Power iteration with two-sided bounds for the transverse-field Ising model on a graph of five sites and seven bonds

The bonds ⟨ij⟩ are 1–2, 1–3, 1–4, 2–3, 2–4, 3–4, 4–5. With Pauli matrices, H = Σ J ZᵢZⱼ − Σ h Xᵢ. Enclose the lowest eigenvalue E₀ for
  (a) J = −1; h = 3
  (b) J = 2; h = 3
  (c) J = −1 on 1–4, 2–4, 3–4 and 1 elsewhere; h = 1 on site 5 and 2 elsewhere

Bounds are rounded outwards (lower ones down, upper ones up). Percentages come from the rounded numbers as printed.

(a) No off-diagonal element is positive, so by Perron–Frobenius some ground state is nonnegative and has every symmetry. Up to the site permutations (1 2 3) and (1 2), and flipping all spins, the amplitudes (with their weights) are ψ₁ on ↑↑↑↑↑ (2), ψ₂ on ↓↑↑↑↑ (6), ψ₃ on ↑↑↑↓↑ (2), ψ₄ on ↑↑↑↑↓ (2), ψ₅ on ↓↓↑↑↑ (6), ψ₆ on ↓↑↑↓↑ (6), ψ₇ on ↓↑↑↑↓ (6), ψ₈ on ↑↑↑↓↓ (2). The weight w counts the configurations that share an amplitude. H is symmetric for the squared norm Σ wψ², and ⟨H⟩ = Σ wψ(Hψ)/Σ wψ². On the amplitudes, H acts as
  (Hψ)₁ = −7ψ₁ − 9ψ₂ − 3ψ₃ − 3ψ₄
  (Hψ)₂ = −3ψ₁ − ψ₂ − 6ψ₅ − 3ψ₆ − 3ψ₇
  (Hψ)₃ = −3ψ₁ + ψ₃ − 9ψ₆ − 3ψ₈
  (Hψ)₄ = −3ψ₁ − 5ψ₄ − 9ψ₇ − 3ψ₈
  (Hψ)₅ = −6ψ₂ + ψ₅ − 3ψ₆ − 3ψ₇ − 3ψ₈
  (Hψ)₆ = −3ψ₂ − 3ψ₃ − 3ψ₅ + 3ψ₆ − 6ψ₇
  (Hψ)₇ = −3ψ₂ − 3ψ₄ − 3ψ₅ − 6ψ₆ + ψ₇
  (Hψ)₈ = −3ψ₃ − 3ψ₄ − 9ψ₅ − ψ₈

For any positive ψ, E₀ lies between the least and the greatest ratio Hψ/ψ (Collatz–Wielandt), taken entry by entry. A well-chosen constant minus H amplifies the ground state. Apply −1 − H repeatedly, removing common factors. Each row gives valid bounds, rounded outwards, with the first entry that sets each, and the best are kept:
ψ | Hψ | least ratio | greatest ratio
(1, 1, 1, 1, 1, 1, 1, 1) | (−22, −16, −14, −20, −14, −12, −14, −16) | −22.0000 (ψ₁) | −12.0000 (ψ₆)
(21, 15, 13, 19, 13, 11, 13, 15) | (−378, −228, −194, −320, −194, −168, −194, −228) | −18.0000 (ψ₁) | −14.9230 (ψ₃)
(357, 213, 181, 301, 181, 157, 181, 213) | (−5862, −3384, −2942, −4844, −2750, −2340, −2846, −3288) | −16.4202 (ψ₁) | −14.9044 (ψ₆)
The last ψ has ⟨H⟩ = −22173536/1405600 ≤ −15.7751.

Hence −16.4202 ≤ E₀ ≤ −15.7751, a gap of 7.4% of the trial energy's depth below the best unsymmetrized configuration (at −7). Numerically (uncertified) E₀ ≈ −15.7985, so the lower bound has 96% of the slack.

(b) Now
  (Hψ)₁ = 14ψ₁ − 9ψ₂ − 3ψ₃ − 3ψ₄
  (Hψ)₂ = −3ψ₁ + 2ψ₂ − 6ψ₅ − 3ψ₆ − 3ψ₇
  (Hψ)₃ = −3ψ₁ − 2ψ₃ − 9ψ₆ − 3ψ₈
  (Hψ)₄ = −3ψ₁ + 10ψ₄ − 9ψ₇ − 3ψ₈
  (Hψ)₅ = −6ψ₂ − 2ψ₅ − 3ψ₆ − 3ψ₇ − 3ψ₈
  (Hψ)₆ = −3ψ₂ − 3ψ₃ − 3ψ₅ − 6ψ₆ − 6ψ₇
  (Hψ)₇ = −3ψ₂ − 3ψ₄ − 3ψ₅ − 6ψ₆ − 2ψ₇
  (Hψ)₈ = −3ψ₃ − 3ψ₄ − 9ψ₅ + 2ψ₈

Apply 9 − H repeatedly:
ψ | Hψ | least ratio | greatest ratio
(1, 1, 1, 1, 1, 1, 1, 1) | (−1, −13, −17, −5, −17, −21, −17, −13) | −21.0000 (ψ₆) | −1.0000 (ψ₁)
(5, 11, 13, 7, 13, 15, 13, 11) | (−89, −155, −209, −95, −209, −279, −209, −155) | −18.6000 (ψ₆) | −13.5714 (ψ₄)
(67, 127, 163, 79, 163, 207, 163, 127) | (−931, −2035, −2771, −1259, −2579, −3579, −2675, −1939) | −17.2899 (ψ₆) | −13.8955 (ψ₁)
The last ψ has ⟨H⟩ = −12853728/779552 ≤ −16.4886.

Hence −17.2899 ≤ E₀ ≤ −16.4886, a gap of 7.6% of the trial energy's depth below the best unsymmetrized configuration (at −6). Numerically E₀ ≈ −16.5271, so the lower bound has 95% of the slack.

(c) Now
  (Hψ)₁ = ψ₁ − 6ψ₂ − 2ψ₃ − ψ₄
  (Hψ)₂ = −2ψ₁ − ψ₂ − 4ψ₅ − 2ψ₆ − ψ₇
  (Hψ)₃ = −2ψ₁ + 5ψ₃ − 6ψ₆ − ψ₈
  (Hψ)₄ = −ψ₁ − ψ₄ − 6ψ₇ − 2ψ₈
  (Hψ)₅ = −4ψ₂ + ψ₅ − ψ₆ − 2ψ₇ − 2ψ₈
  (Hψ)₆ = −2ψ₂ − 2ψ₃ − ψ₅ − ψ₆ − 4ψ₇
  (Hψ)₇ = −ψ₂ − 2ψ₄ − 2ψ₅ − 4ψ₆ − 3ψ₇
  (Hψ)₈ = −ψ₃ − 2ψ₄ − 6ψ₅ + 7ψ₈

Apply 5 − H repeatedly:
ψ | Hψ | least ratio | greatest ratio
(1, 1, 1, 1, 1, 1, 1, 1) | (−8, −10, −4, −10, −8, −10, −12, −2) | −12.0000 (ψ₇) | −2.0000 (ψ₈)
(13, 15, 9, 15, 13, 15, 17, 7) | (−110, −140, −78, −144, −110, −144, −182, −68) | −10.7059 (ψ₇) | −8.4615 (ψ₁)
(175, 215, 123, 219, 175, 219, 267, 103) | (−1580, −1970, −1152, −2202, −1644, −2138, −2680, −890) | −10.0548 (ψ₄) | −8.6407 (ψ₈)
The last ψ has ⟨H⟩ = −13354400/1385248 ≤ −9.6404.

Hence −10.0548 ≤ E₀ ≤ −9.6404, a gap of 6.2% of the trial energy's depth below the best unsymmetrized configuration (at −3). Numerically E₀ ≈ −9.6655, so the lower bound has 94% of the slack.